Choosing moments to bound the energy of a C₁₁H₁₁ radical with one hexagon in the Pariser–Parr–Pople model

The molecule is C₁₁H₁₁, with the SMILES [CH2]C1=CC=CC(=C)C1=CC=C. Its 11 carbons, numbered in that order, have one π orbital each, and the 11 bonds are 1–2–…–7, 8–9–10–11, 2–8 and 6–8. The Hamiltonian is H = −t Σ hᵢⱼ + U Σ nᵢ↑nᵢ↓ + Σ Vᵢⱼ(nᵢ − 1)(nⱼ − 1), where hᵢⱼ = Σσ (c†ᵢσ cⱼσ + h.c.) hops along a bond. Here t = 2.4 eV and U = 11.26 eV. The geometry is idealized as flat, with bonds of 1.4 Å, regular rings, radial bonds from the rings and 120° angles in the chains; 2–8–9–10 and 8–9–10–11 are trans. The last sum has each pair of atoms once. At r Å apart, Vᵢⱼ is Ohno's form U/√(1 + (Ur/14.4)²) rounded to 0.01 eV, which at the shortest distances gives 7.59 eV at 1.40 Å, 5.25 eV at 2.425 Å and 4.68 eV at 2.80 Å.

E₀ is the lowest energy of this finite lattice model with 11 π electrons. Which of 12 families of constraints raise a lower bound on it most cheaply?

Bounds are rounded outwards (lower ones down, upper ones up). Unless stated otherwise, gaps and percentages come from the printed numbers.

The Hückel levels are ±5.510, ±3.722, ±3.394, ±2.620, ±0.873 and 0 eV, so 11 free electrons leave an open shell, with one in the orbital at 0 eV, at a total of −32.24 eV. With the interaction, the best determinant found gives E₀ ≤ −21.546 eV, and a Lanczos vector of spin 1/2 over 213,444 determinants gives E₀ ≤ −22.893 eV. Their difference, 1.347 eV, serves as the correlation energy.

A ground state chosen with total Sᶻ = ½ makes the matrix ⟨A†B⟩ positive semidefinite for A, B in any list of operators, and has ⟨A†(Σnᵢ − 11)⟩ = ⟨A†(Sᶻ − ½)⟩ = 0, so the least ⟨H⟩ under these conditions is a lower bound. The first list has 1, cᵢσ, nᵢ, nᵢ↑nᵢ↓, cᵢ↑cᵢ↓, the spins Sᵢ and their adjoints. Averaging over particle–hole conjugation leaves 462 unknown moments, and the bound is −32.239 eV, which up to rounding is no better than dropping the interaction. No state has the optimal moments found. They make atom 10 empty, single and double with probabilities p₀ = 0.000, p₁ = 1.000 and p₂ = 0.000, for which Cauchy–Schwarz limits √(⟨h₉,₁₀⟩² + ⟨h₁₀,₁₁⟩²) to √(8p₁)(√p₀ + √p₂) = 0.00, yet they have √(1.008² + 1.714²) = 1.99.

At atom 2 the equations of motion are
  [c₂↑, H] = −2.4c₁↑ − 2.4c₃↑ − 2.4c₈↑ + 11.26n₂↓c₂↑ + φc₂↑,
  [n₂↓c₂↑, H] = 11.26n₂↓c₂↑ + φn₂↓c₂↑ − 2.4(n₂↓c₁↑ − S⁻₂c₁↓ + c†₁↓c₂↑c₂↓) − 2.4(n₂↓c₃↑ − S⁻₂c₃↓ + c†₃↓c₂↑c₂↓) − 2.4(n₂↓c₈↑ − S⁻₂c₈↓ + c†₈↓c₂↑c₂↓),
where φ = 7.59(n₁ − 1) + 7.59(n₃ − 1) + 7.59(n₈ − 1) + 5.25(n₄ − 1) + … is the potential of the other atoms.
They suggest some of these 12 candidates, each taken together with adjoints, spin-rotated images and i ↔ j:
- Hubbard operators: nᵢ↓cᵢ↑ on the 11 atoms
- hops: Σσ c†ᵢσ cⱼσ on the 11 bonds
- triplet pairs: cᵢ↑cⱼ↑ on the 11 bonds
- spin-dressed electrons: Sᶻᵢcⱼ↑ + S⁻ᵢcⱼ↓ on the 11 bonds
- charge-dressed electrons: nᵢcⱼ↑ on the 11 bonds
- pair-dressed holes: c†ⱼ↓cᵢ↑cᵢ↓ on the 11 bonds
- spin-dressed Hubbard operators: Sᶻᵢ(nⱼ↓ − ½)cⱼ↑ + S⁻ᵢ(nⱼ↑ − ½)cⱼ↓ on the 11 bonds
- distant spin dressings: Sᶻᵢcₖ↑ + S⁻ᵢcₖ↓ on the 14 pairs i, k two bonds apart
- distant charge dressings: nᵢcₖ↑ on the 14 pairs i, k two bonds apart
- two-site density matrices: ρ ⪰ 0 on the 11 bonds
- three-site density matrices: ρ ⪰ 0 on the 14 connected triples
- stationarity conditions: ⟨[H, A†B]⟩ = 0, true of any eigenstate, for A and B of the form cᵢ↑ or nᵢ↓cᵢ↑

Each round tries every candidate left. The table gives the share of the remaining gap that it closes, and in brackets the moments that it adds. Of those that close at least 2% and a third of the round's largest share, the best per added moment is kept. A row ends when its family is kept, and too large means over 3500 moments. We stop after six rounds. Figures for sets whose bounds aren't printed use unrounded values.

candidate | round 1 | round 2 | round 3 | round 4 | round 5 | round 6
Hubbard operators | 53% (165) | 42% (132)
hops | 45% (330) | 35% (308) | 32% (308)
triplet pairs | 0% (231) | <0.1% (209) | 0% (209) | 0% (209) | <0.1% (195) | 0% (153)
spin-dressed electrons | 0% (465) | 28% (432) | 20% (630) | 47% (602)
charge-dressed electrons | 41% (437) | 23% (404) | 42% (602) | 34% (602) | 32% (930) | 23% (776)
pair-dressed holes | 29% (412) | 14% (390) | 3% (588) | 9% (574) | 27% (930) | 13% (776)
spin-dressed Hubbard operators | 0.1% (493) | 10% (460) | 13% (630) | 17% (630) | 15% (930) | 7% (776)
distant spin dressings | 0% (630) | 5% (630) | 7% (840) | 27% (840) | 19% (1344) | too large
distant charge dressings | 4% (624) | 7% (624) | 25% (804) | 18% (804) | 10% (1344) | too large
two-site density matrices | 25% (33)
three-site density matrices | 56% (1279) | 41% (1246) | 27% (1204) | 42% (1120) | 39% (966)
stationarity conditions | 0% (220) | 0% (220) | 0% (220) | 0% (220) | 0% (220) | 0% (220)

round | added | moments | largest block | seconds for the kept set | E₀ ≥ | gap/correlation energy
1 | two-site density matrices | 495 | 22 | 0.7 | −29.905 | 521%
2 | Hubbard operators | 627 | 22 | 0.8 | −26.944 | 301%
3 | hops | 935 | 33 | 1.4 | −25.635 | 204%
4 | spin-dressed electrons | 1537 | 44 | 4.1 | −24.349 | 108%
5 | three-site density matrices | 2503 | 44 | 15 | −23.786 | 66%
6 | charge-dressed electrons | 3279 | 66 | 31 | −23.585 | 51%

The spin-dressed electrons work together with the two-site density matrices: they raise the bound by under 0.001 eV in round 1, but by 1.943 eV in round 2. Once the Hubbard operators are in, the gain from pair-dressed holes falls from 0.959 eV to 0.125 eV. Leaving one family out of the final set multiplies its gap by 1.00 (two-site density matrices), 1.25 (Hubbard operators), 2.2 (hops), 1.81 (spin-dressed electrons), 1.43 (three-site density matrices) and 1.29 (charge-dressed electrons).

Here are some uncertified moments of the optima found, beside the trial state's. Spin correlations are left out where the energy needn't fix them yet.

moment | round 1 | round 2 | round 6 | trial state
⟨n₁↑n₁↓⟩ | 0.066 | 0.099 | 0.115 | 0.126
⟨n₂↑n₂↓⟩ | 0.079 | 0.211 | 0.203 | 0.203
⟨n₃↑n₃↓⟩ | 0.068 | 0.188 | 0.170 | 0.172
⟨n₄↑n₄↓⟩ | 0.068 | 0.193 | 0.186 | 0.192
⟨n₅↑n₅↓⟩ | 0.068 | 0.185 | 0.170 | 0.172
⟨h₁₂⟩ | 1.218 | 1.278 | 1.281 | 1.354
⟨h₂₃⟩ | 1.185 | 1.083 | 1.022 | 0.971
⟨h₂₈⟩ | 0.937 | 0.893 | 0.859 | 0.779
⟨h₃₄⟩ | 1.300 | 1.307 | 1.261 | 1.265
⟨h₄₅⟩ | 1.304 | 1.288 | 1.265 | 1.269
⟨S₁·S₂⟩ | – | – | −0.272 | −0.294
⟨S₂·S₃⟩ | – | – | −0.168 | −0.150
⟨S₂·S₈⟩ | – | – | −0.104 | −0.092
⟨S₃·S₄⟩ | – | – | −0.257 | −0.247

The mean occupations per one-electron orbital, each rounded on its own, are:

level | round 1 | round 2 | round 6 | trial state
−5.510 | 1.995 | 1.996 | 1.978 | 1.976
−3.722 | 1.991 | 1.985 | 1.961 | 1.953
−3.394 | 1.987 | 1.984 | 1.954 | 1.940
−2.620 | 1.987 | 1.966 | 1.927 | 1.916
−0.873 | 1.974 | 1.666 | 1.704 | 1.738
0.000 | 1.000 | 1.000 | 1.000 | 1.000
0.873 | 0.025 | 0.334 | 0.296 | 0.262
2.620 | 0.013 | 0.035 | 0.073 | 0.084
3.394 | 0.013 | 0.016 | 0.046 | 0.060
3.722 | 0.009 | 0.015 | 0.039 | 0.047
5.510 | 0.005 | 0.004 | 0.022 | 0.024

With the multipliers checked in interval arithmetic, the families kept give −23.585 ≤ E₀ ≤ −22.893 eV. For the plain Hubbard model on the same graph, in units of t, here is the bracket with the first list and Hubbard operators, and the share of it that one more family closes. Families that would need 1800 moments or more in the original model are left out.

model | Hubbard, U = 1t | Hubbard, U = 2t | Hubbard, U = 4t
E₀ ≤ | −10.976 | −8.974 | −6.173
E₀ ≥ | −11.188 | −9.517 | −7.154
hops | 0% | 0% | 0%
triplet pairs | 0% | 0% | 0%
spin-dressed electrons | 53% | 55% | 54%
charge-dressed electrons | 19% | 17% | 18%
pair-dressed holes | 13% | 9% | 6%
spin-dressed Hubbard operators | 14% | 17% | 26%
distant spin dressings | 44% | 36% | 27%
distant charge dressings | 17% | 10% | 4%
two-site density matrices | 0% | 0% | <0.1%
stationarity conditions | 0.2% | 0.3% | 1%